Exactly solvable pieces for the spin-1/2 Heisenberg model on a six-coordinated hexagonal net, J = (1, 1, 1)

Spins 1/2 sit on an infinite six-coordinated hexagonal net. Its 3D cell has six sites (A1 to A6), and A5(1,1,0) is A5 shifted by (1,1,0) cells. Each cell's 18 bonds form three symmetry classes:
class 1, J₁ = 1: A1–A3, A1–A6, A2–A4, A2–A5, A3–A6, A4–A5 (making triangles)
class 2, J₂ = 1: A1–A5(1,1,0), A1–A5(1,1,1), A2–A6(0,1,0), A2–A6(0,1,−1), A3–A4(−1,0,0), A3–A4(−1,0,1) (making chains)
class 3, J₃ = 1: A1–A2, A1–A4(0,0,1), A2–A3(0,0,−1), A3–A5, A4–A6, A5–A6(0,0,−1) (making chains)
H = Σ J Sᵢ·Sⱼ counts each bond once, with ħ = 1. Bound the ground-state energy per site, e.

Decimal bounds are rounded outwards (lower ones down, upper ones up). Gaps and percentages come from the printed numbers.

Let cₖ be the mean of ⟨S·S⟩ over class k. The classes have 1, 1 and 1 bonds per site, so e = c₁ + c₂ + c₃. An operator inequality on a small piece, averaged over its symmetry copies, constrains c₁, c₂ and c₃ in any state. Minimizing e under such constraints gives a lower bound. A piece's sites are numbered as listed, and a sum of spins shares its letter with its quantum number.

Single bonds allow −3/4 ≤ c₁, c₂, c₃ ≤ 1/4, so e ≥ −9/4, with the optimum c = (−3/4, −3/4, −3/4).

Stars.
(a) On the six-arm star {A1, A2, A3, A6, A4(0,0,1), A5(1,1,0), A5(1,1,1)}, K = S₂+…+S₇ and T = S₁+K give S₁·K = (1/2)T(T+1) − (1/2)K(K+1) − 3/8, with minimum −2 at (K, T) = (3, 5/2) (next −3/2 at (2, 3/2), then −1 at (1, 1/2)). Its bonds 1–3, 1–4 (class 1), 1–6, 1–7 (class 2) and 1–2, 1–5 (class 3) give 2c₁ + 2c₂ + 2c₃ ≥ −2, which the last optimum's −9/2 violates.
By (a), e = (1/2)(2c₁ + 2c₂ + 2c₃) ≥ −1, now at c = (−1/4, −1/2, −1/4).

Simplices.
(b) On the triangle {A1, A3, A6}, T = S₁+S₂+S₃ gives S₁·S₂ + S₁·S₃ + S₂·S₃ = (1/2)T(T+1) − 9/8, with minimum −3/4 at T = 1/2 (next 3/4 at 3/2). Its three bonds of class 1 give 3c₁ ≥ −3/4, which the last optimum's −3/4 just meets.
They gain nothing, as c = (−1/4, −1/2, −1/4) still satisfies the one inequality kept for these pieces.

Complete multipartite pieces.
(c) On the square {A1, A4, A2, A6} (opposite corners first), K = S₁+S₂, L = S₃+S₄ and T = K+L give K·L = (1/2)T(T+1) − (1/2)L(L+1) − (1/2)K(K+1), with minimum −2 at (K, L, T) = (1, 1, 0) (next −1 at (1, 1, 1)). Its bonds 1–4, 2–3 (class 1) and 1–3, 2–4 (class 3) give 2c₁ + 2c₃ ≥ −2, which the last optimum's −1 satisfies.
They gain nothing, as c = (−1/4, −1/2, −1/4) still satisfies the one inequality kept for these pieces.

Pieces with weighted inner bonds.
(d) On the 7-site piece {A1, A2, A4(0,0,1), A5(1,1,0), A5(1,1,1), A3, A6}, K = S₆+S₇, L = S₂+S₃+S₄+S₅+K and T = S₁+L give 2S₁·L + S₆·S₇ = T(T+1) − L(L+1) + (1/2)K(K+1) − 3/2, with minimum −15/4 at (K, L, T) = (0, 2, 3/2) and (1, 3, 5/2) (next −11/4 at (0, 1, 1/2) and (1, 2, 3/2)). Its bonds 1–6, 1–7, 6–7 (class 1), 1–4, 1–5 (class 2) and 1–2, 1–3 (class 3), counted with their weights, give 5c₁ + 4c₂ + 4c₃ ≥ −15/4, which the last optimum's −17/4 violates.
The new optimum also rests on a piece of an earlier kind.
(e) On the four-arm star {A1, A2, A4(0,0,1), A5(1,1,0), A5(1,1,1)}, K = S₂+S₃+S₄+S₅ and T = S₁+K give S₁·K = (1/2)T(T+1) − (1/2)K(K+1) − 3/8, with minimum −3/2 at (K, T) = (2, 3/2) (next −1 at (1, 1/2), then 0 at (0, 1/2)). Its bonds 1–4, 1–5 (class 2) and 1–2, 1–3 (class 3) give 2c₂ + 2c₃ ≥ −3/2, which the last optimum's −3/2 just meets.
By (e) and (d), e = (1/10)(2c₂ + 2c₃) + (1/5)(5c₁ + 4c₂ + 4c₃) ≥ −3/20 − 3/4 = −9/10, now at c = (−3/20, −1/2, −1/4).

Trial states give upper bounds.
Point the spins in a plane, with A1 at 0°, A2 at 120°, A3 at 240°, A4 at 240°, A5 at 0°, A6 at 120°, and turn them by 120°, 120° and 300° per cell along the three axes. Then c₁ = (1/4)cos 120°, c₂ = (1/8)cos 120° + (1/8)cos 180° and c₃ = (1/8)cos 120° + (1/8)cos 180°, so e ≤ −1/2 = −0.5.
Put A3, A4 and A6 down and A1, A2 and A5 up, reversing with each step along the first axis. Then 4 of 6, 6 of 6 and 4 of 6 bonds are antiparallel, so c = (−1/12, −1/4, −1/12) and e ≤ −5/12 < −0.4166.
On each antiparallel bond, with i up and j down, now apply exp(−2iθ SˣᵢSʸⱼ), and write s = sin θ, u = cos θ. These gates commute, and a partner of spin S shortens a site's mean spin by u^(2S). Summing 2S over a site's partners gives m = 5 (A1, A3, A4, A5) and 4 (A2, A6). With g = uᵐ⁻¹, a gated bond's ⟨S·S⟩ is multiplied by gᵢgⱼ + s(gᵢ + gⱼ), and any other's by u^(2S) for each partner that its ends don't share:
  c₁ = −(1/12)u⁸ − (1/12)su³ − (1/4)su⁴
  c₂ = −(1/12)u⁶ − (1/6)u⁸ − (1/6)su³ − (1/3)su⁴
  c₃ = −(1/12)u⁷ − (1/12)u⁸ + (1/12)u⁹ − (1/12)su³ − (1/4)su⁴
At s = 0.28, c ≈ (−0.1402, −0.3060, −0.1451) and e ≤ −0.5913.
Or isolate the bond {A1, A2} and the square {A3, A4, A5, A6}, repeated in every cell. Rotation-averaged ground states make all other bonds vanish. On {A3, A4, A5, A6}, the levels are those of (c). So e ≤ (−3/4 − 2)/6 = −11/24 < −0.4583.

Each row keeps the pieces above it, except in the last column. Gaps run from the exact fractions above to the −0.5913 of the gated state, relative to its magnitude.
pieces added | inequalities kept for these pieces (the strongest for each left side) | e ≥ | gap | e ≥ from these and single bonds
single bonds | 6 | −2.2500 | 281% | −2.2500
stars | 16 | −1.0000 | 69% | −1.0000
simplices | 1 | −1.0000 | 69% | −1.7500
complete multipartite pieces | 1 | −1.0000 | 69% | −1.7500
pieces with weighted inner bonds | 13 | −0.9000 | 52% | −1.0000
The last column also rests on:
  for simplices, e = c₂ + c₃ + (1/3)(3c₁) ≥ −3/4 − 3/4 − 1/4 = −7/4
  for complete multipartite pieces, e = c₂ + (1/2)(2c₁ + 2c₃) ≥ −3/4 − 1 = −7/4
  for pieces with weighted inner bonds, e = (1/4)(−c₁) + (1/4)(5c₁ + 4c₂ + 4c₃) ≥ −1/16 − 15/16 = −1
Of the inequalities kept in all rows together, 26 aren't printed above, as no bound in the table needs them.

So −0.9000 ≤ e ≤ −0.5913. The gated state leaves slack 0.5978 in (e) and 1.2446 in (d). Multiplied by 1/10 and 1/5, that is 19% and 81% of the gap of 0.3087. With e ≤ −0.5913, the inequalities above force −0.250 ≤ c₁ ≤ 0.159.

Varying J₂ alone also uses:
  2c₃ ≥ −1, from equal weights on the two-arm star {A1, A2, A4(0,0,1)}
  2c₂ ≥ −1, from equal weights on the two-arm star {A1, A5(1,1,0), A5(1,1,1)}
  5c₁ + 4c₃ ≥ −11/4, from weights 2 (1–2, 1–3, 1–4, 1–5) and 1 (4–5) on the 5-site piece {A1, A2, A4(0,0,1), A3, A6}
The bound is then a broken line:
J₂ | optimal c | e ≥
0 to 1 | (−3/20, −1/4, −1/2) | −13/20 − (1/4)J₂
1 to 2 | (−3/20, −1/2, −1/4) | −2/5 − (1/2)J₂